Two-sided bounds on the three lowest Pᵉ levels of charges −1/2, −1, +4 with masses 10, 1, ∞

Particles 1, 2 and 3 have charges −1/2, −1, +4 and masses 10, 1, ∞, and move in continuous space. With ħ = 1,
H = p₁²/20 + p₂²/2 − 2/r₁ − 4/r₂ + 0.5/r₁₂,
where r₁ and r₂ are measured from particle 3.
The Pᵉ sector has L = 1 and even parity. It has no s orbitals, so its continuum starts at E∞ = −5, the 2p energy of the pair (1, 3). Enclose its lowest levels E₁ ≤ E₂ ≤ E₃, relative to the binding energies Bₖ = E∞ − Eₖ.

Bounds and the final ranges are rounded outwards (lower ends down, upper ends up). Gaps, shortfalls and percentages come from the printed numbers, unless stated otherwise.

Dropping the repulsion. Removing the positive term 0.5/r₁₂ lowers every level and leaves the hydrogenic energies −20/n₁² − 8/n₂², of which those with both particles above 2p lie in the continuum. So E₁ ≥ −7.000 (2p2p), E₂ ≥ −5.889 (2p3p), E₃ ≥ −5.500 (2p4p) and E₄ ≥ −5.320 (2p5p). Particle 1's orbital is named first, and the two are coupled to L = 1. The radial functions begin 2p ∝ r₁ exp(−10r₁), 2p ∝ r₂ exp(−2r₂), 3p ∝ r₂(1 − (2/3)r₂) exp(−(4/3)r₂), 4p ∝ r₂(1 − r₂ + 0.2r₂²) exp(−r₂) and 5p ∝ r₂(1 − 1.2r₂ + 0.384r₂² − 0.0341r₂³) exp(−0.8r₂).

Bazley's projection. Part of the repulsion can be put back: summed over the lowest j of these states, Cauchy–Schwarz gives 1/r₁₂ ≥ Σ |m⟩(D⁻¹)ₘₙ⟨n| with Dₘₙ = ⟨m|r₁₂|n⟩. For 2p2p, 2p3p, 2p4p and 2p5p,
D ≈ [1.28, −0.435, −0.181, −0.109; −0.435, 3.14, −0.936, −0.383; −0.181, −0.936, 5.76, −1.59; −0.109, −0.383, −1.59, 9.13],
0.5D⁻¹ ≈ [0.419, 0.0678, 0.0277, 0.0127; 0.0678, 0.181, 0.0356, 0.0146; 0.0277, 0.0356, 0.0987, 0.0190; 0.0127, 0.0146, 0.0190, 0.0588],
whose diagonal keeps 87%, 83%, 80% and 75% of their mean repulsions 0.483, 0.217, 0.123 and 0.0789. Adding such a matrix, unrounded, to the j energies and diagonalizing gives the bounds below, for some of the j tried. States left out keep their energies, and are named in brackets where they set a bound.
j | up to | E₁ ≥ | E₂ ≥ | E₃ ≥ | E₄ ≥
1 | 2p2p | −6.610 | −5.889 (2p3p) | −5.500 (2p4p) | −5.320 (2p5p)
2 | 2p3p | −6.594 | −5.718 | −5.500 (2p4p) | −5.320 (2p5p)
3 | 2p4p | −6.589 | −5.711 | −5.404 | −5.320 (2p5p)
4 | 2p5p | −6.587 | −5.708 | −5.400 | −5.258
5 | 2p6p | −6.586 | −5.707 | −5.398 | −5.256
13 | 2p14p | −6.584 | −5.705 | −5.396 | −5.253

Temple and Lehmann. Take the bound on E₄ as ρ = −5.253. No level lies between E₃ and ρ, so (H − E₃)(H + 5.253) ≥ 0. Any ψ with ⟨H⟩ < −5.253 and variance σ² then gives E₃ ≥ ⟨H⟩ − σ²/(−5.253 − ⟨H⟩). Temple's bound uses the third Rayleigh–Ritz function, and Lehmann's the function that maximizes the right-hand side, among
ψ = AP(Ω) exp(−10r₁ − 0.88r₂) + AP(Ω − 1) exp(−10r₁ − 3r₂) + AP(Ω − 2) exp(−10r₁ − 10r₂),
where wⱼ = xⱼ + iyⱼ, A = w₁z₂ − z₁w₂, and each P(n) is any polynomial of degree n in r₁, r₂, r₁₂ (absent for n < 0). For φ = A exp(−10r₁ − 0.88r₂), with θᵢ the angle at particle i,
Hφ/φ ≈ −5.3872 − 2.24/r₂ + 0.5/r₁₂,
[H, r₁₂]φ/φ ≈ −2.2/r₁₂ + cos θ₁ + 0.88 cos θ₂,
so a factor 1 + (5/22)r₁₂ cancels φ's pole at r₁₂ = 0. The table gives the Ritz upper bound, that function's variance, the two lower bounds, and the gap from Lehmann to Ritz.
Ω | terms | Ritz | σ² | Temple | Lehmann | gap/B₃ | seconds
1 | 5 | −4.50 | 5.72 | – | – | – | 0.01
2 | 15 | −5.384372 | 9.70e-5 | −5.38512 | −5.38488 | 0.0013 | 0.03
3 | 34 | −5.384379 | 1.44e-5 | −5.38449 | −5.384460 | 2.1e-4 | 0.06
4 | 65 | −5.3843799 | 7.10e-7 | −5.3843854 | −5.3843839 | 1.0e-5 | 0.2
5 | 111 | −5.38437997 | 1.65e-7 | −5.3843813 | −5.38438078 | 2.1e-6 | 0.4
6 | 175 | −5.3843799809 | 2.62e-8 | −5.38438019 | −5.38438012 | 3.6e-7 | 1
7 | 260 | −5.3843799811 | 5.89e-9 | −5.384380026 | −5.384380013 | 8.3e-8 | 3
Up to Ω = 1 the Ritz value exceeds −5.253, so no lower bound is given. Interval arithmetic certifies −5.384380013 ≤ E₃ ≤ −5.3843799811, and the upper bound gives the scale B₃ ≈ 0.3844.

A certificate of 10 terms:
ψ = (1 − 0.877r₂ − 0.00386r₁₂ + 0.155r₂²) A exp(−10r₁ − 0.88r₂) + (−0.241r₂ + 0.229r₁₂ − 0.153r₂² + 0.183r₁² + 0.228r₂r₁₂ − 0.0925r₁₂²) A exp(−10r₁ − 3r₂)
has ⟨H⟩ ≈ −5.384379 and σ² ≈ 3.83e-5. Subtracting 3.83e-5/0.131379 gives E₃ ≥ −5.38468, which is 7.8e-4 B₃ short of the upper bound. Refitting without each term in turn, with unrounded coefficients, multiplies the shortfall by 790, 980, 1.3, 1200, 11, 14, 1.9, 1.6, 2.0, 1.5.

What mattered for E₃. With the space at Ω = 5 restricted in one way at a time, the unrounded bounds lie this far from the unrounded Ritz value at Ω = 7, in units of B₃:
restriction | terms | Ritz above | Lehmann below
full space | 111 | 6.2e-9 | 2.1e-6
without exp(−10r₁ − 3r₂) | 76 | 7.7e-6 | 6.4e-4
without exp(−10r₁ − 10r₂) | 91 | 8.8e-9 | 2.9e-6
no r₁₂ in P | 46 | 1.8e-4 | 0.012
even powers of r₁₂ in P | 69 | 8.9e-6 | 0.0033
P linear in r₁₂ | 77 | 6.9e-7 | 1.9e-4
P quadratic in r₁₂ | 96 | 1.3e-8 | 5.5e-6
exact cusps for each exponential | 69 | 4.4e-7 | 3.5e-5

Level 2. The lower bound on E₃, rounded down, now serves as ρ = −5.385, with
ψ = AP(Ω) exp(−10r₁ − 1.5r₂) + AP(Ω − 1) exp(−10r₁ − 3r₂) + AP(Ω − 2) exp(−10r₁ − 6.2r₂). Its first term has Hφ/φ ≈ −6.125 − 1/r₂ + 0.5/r₁₂.
Ω | terms | Ritz | σ² | Temple | Lehmann | gap/B₂ | seconds
1 | 5 | −5.63 | 0.173 | −6.34 | −5.88 | 0.37 | 0.02
2 | 15 | −5.6831 | 0.0103 | −5.718 | −5.6854 | 0.0034 | 0.03
3 | 34 | −5.6842902 | 1.945e-4 | −5.68495 | −5.684329 | 5.7e-5 | 0.09
4 | 65 | −5.6843022 | 2.49e-6 | −5.6843106 | −5.6843046 | 3.5e-6 | 0.2
5 | 111 | −5.68430229 | 1.72e-7 | −5.68430287 | −5.68430268 | 5.7e-7 | 0.6
6 | 175 | −5.684302297 | 3.33e-8 | −5.68430241 | −5.684302380 | 1.2e-7 | 1
At Ω = 2, by the unrounded values, Lehmann gives up about 0.0021 in ⟨H⟩ to cut σ² from 0.0103 to 0.00125. So −5.684302380 ≤ E₂ ≤ −5.684302297, and the upper bound gives the scale B₂ ≈ 0.6843.

A certificate of 9 terms:
ψ = (1 − 0.43r₂ − 0.12r₁r₂ + 0.12r₁r₁₂ − 0.064r₂³ + 0.078r₁r₂² − 0.078r₁r₂r₁₂) A exp(−10r₁ − 1.5r₂) + (0.16r₁₂ + 0.089r₂r₁₂) A exp(−10r₁ − 3r₂)
has ⟨H⟩ ≈ −5.683647 and σ² ≈ 3.62e-4. Subtracting 3.62e-4/0.298647 gives E₂ ≥ −5.68486, which is 8.1e-4 B₂ short of the upper bound. Refitted without each term in turn, the shortfall grows by factors of 330, 56, 1.6, 1.6, 340, 1.6, 1.6, 4.1, 1.4.

Lehmann's bound on E₂ at Ω = 5, with other proved values of ρ, each rounded down, and its shortfall from the upper bound −5.684302297:
level that ρ bounds, and how | ρ | E₂ ≥ | shortfall/B₂
E₃, no repulsion | −5.5 | −5.68430293 | 9.3e-7
E₃, Bazley, j = 13 | −5.396 | −5.68430270 | 5.9e-7
E₃, as above | −5.385 | −5.68430268 | 5.6e-7
Lehmann's method can also skip a level. Bazley gives E₄ ≥ −5.253, and if (H − E)(H + 5.253) is negative on a two-dimensional space, then two levels lie in between, so E₂ > E. At Ω = 5 that gives E₂ ≥ −5.68430257, and cuts the shortfall from 5.6e-7 to 4.0e-7 B₂.

Level 1. The lower bound on E₂, rounded down, now serves as ρ = −5.685, with
ψ = AP(Ω) exp(−10r₁ − 2.4r₂) + AP(Ω − 1) exp(−10r₁ − 4.4r₂) + AP(Ω − 2) exp(−10r₁ − 8r₂). Its first term has Hφ/φ ≈ −7.88 + 0.8/r₂ + 0.5/r₁₂.
Ω | terms | Ritz | σ² | Temple | Lehmann | gap/B₁ | seconds
0 | 1 | −6.3 | 0.699 | −7.5 | −7.5 | 0.78 | 0.01
1 | 5 | −6.5374 | 0.0628 | −6.612 | −6.551 | 0.0088 | 0.02
2 | 15 | −6.54413 | 0.00208 | −6.5466 | −6.54435 | 1.4e-4 | 0.04
3 | 34 | −6.5442147 | 2.86e-5 | −6.544248 | −6.5442223 | 4.9e-6 | 0.08
4 | 65 | −6.54421537 | 9.97e-7 | −6.5442166 | −6.54421620 | 5.4e-7 | 0.2
5 | 111 | −6.54421539 | 1.64e-7 | −6.54421559 | −6.54421554 | 9.7e-8 | 0.5
At Ω = 2, by the unrounded values, Lehmann gives up about 5.0e-4 in ⟨H⟩ to cut σ² from 0.00208 to 6.06e-4. So −6.54421554 ≤ E₁ ≤ −6.54421539, and the upper bound gives the scale B₁ ≈ 1.544.

A certificate of 8 terms:
ψ = (r₂ + 0.13r₁₂ − 0.25r₂² + 0.0056r₁r₁₂ − 0.016r₁₂² + 0.11r₂³) A exp(−10r₁ − 2.4r₂) + (0.59 + 0.44r₂) A exp(−10r₁ − 4.4r₂)
has ⟨H⟩ ≈ −6.544168 and σ² ≈ 3.88e-4. Subtracting 3.88e-4/0.859168 gives E₁ ≥ −6.54462, which is 2.6e-4 B₁ short of the upper bound. Refitted without each term in turn, the shortfall grows by factors of 93, 15, 4.6, 1.0, 1.5, 6.1, 640, 7.8.

Uncertified moments of three trial functions for E₁, where a cusp is the mean logarithmic slope of ψ/A at contact:
function | Ritz, Ω = 2 | Lehmann, Ω = 2 | Ritz, Ω = 5
⟨r₁⟩ | 0.2508 | 0.2508 | 0.2508
⟨r₂⟩ | 1.413 | 1.388 | 1.415
⟨r₁₂⟩ | 1.441 | 1.417 | 1.443
⟨1/r₁₂⟩ | 0.8579 | 0.8687 | 0.8575
cusp in r₁ (Kato's value: −10) | −10.01 | −10.00 | −10.00
cusp in r₂ (Kato's value: −2) | −1.302 | −1.973 | −2.001
cusp in r₁₂ (Kato's value: 5/22) | 0.193 | 0.202 | 0.223

Bazley's slack. At j = 13, with an eigenvector of about 0.996 2p2p − 0.080 2p3p − 0.024 2p4p − 0.012 2p5p + …, the bound E₁ ≥ −6.584 falls short of the best upper bound by 0.026 B₁. By the unrounded bounds, adding the single state 3p3p recovers 0.014% of the shortfall, 3d3d 0.99%, 3p4p 0.0024%, 3d4d 0.16%, 4p3p 0.0015% and 4d3d 0.13%. These gains needn't add, and these states together recover 1.6%.

What follows. Far out, particle 2 feels −3.5/r, so B = 6.125/ν² defines an effective quantum number ν. The last 3 columns show how far each lower bound falls short of the best upper one, divided by that level's scale.
k | Bₖ | ν | no repulsion | Bazley | Lehmann
1 | 1.54421539 to 1.54421554 | 1.9915 to 1.9916 | 0.30 | 0.026 | 9.7e-8
2 | 0.684302297 to 0.684302380 | 2.9917 to 2.9918 | 0.30 | 0.030 | 1.2e-7
3 | 0.3843799811 to 0.3843800130 | 3.9918 to 3.9919 | 0.30 | 0.030 | 8.3e-8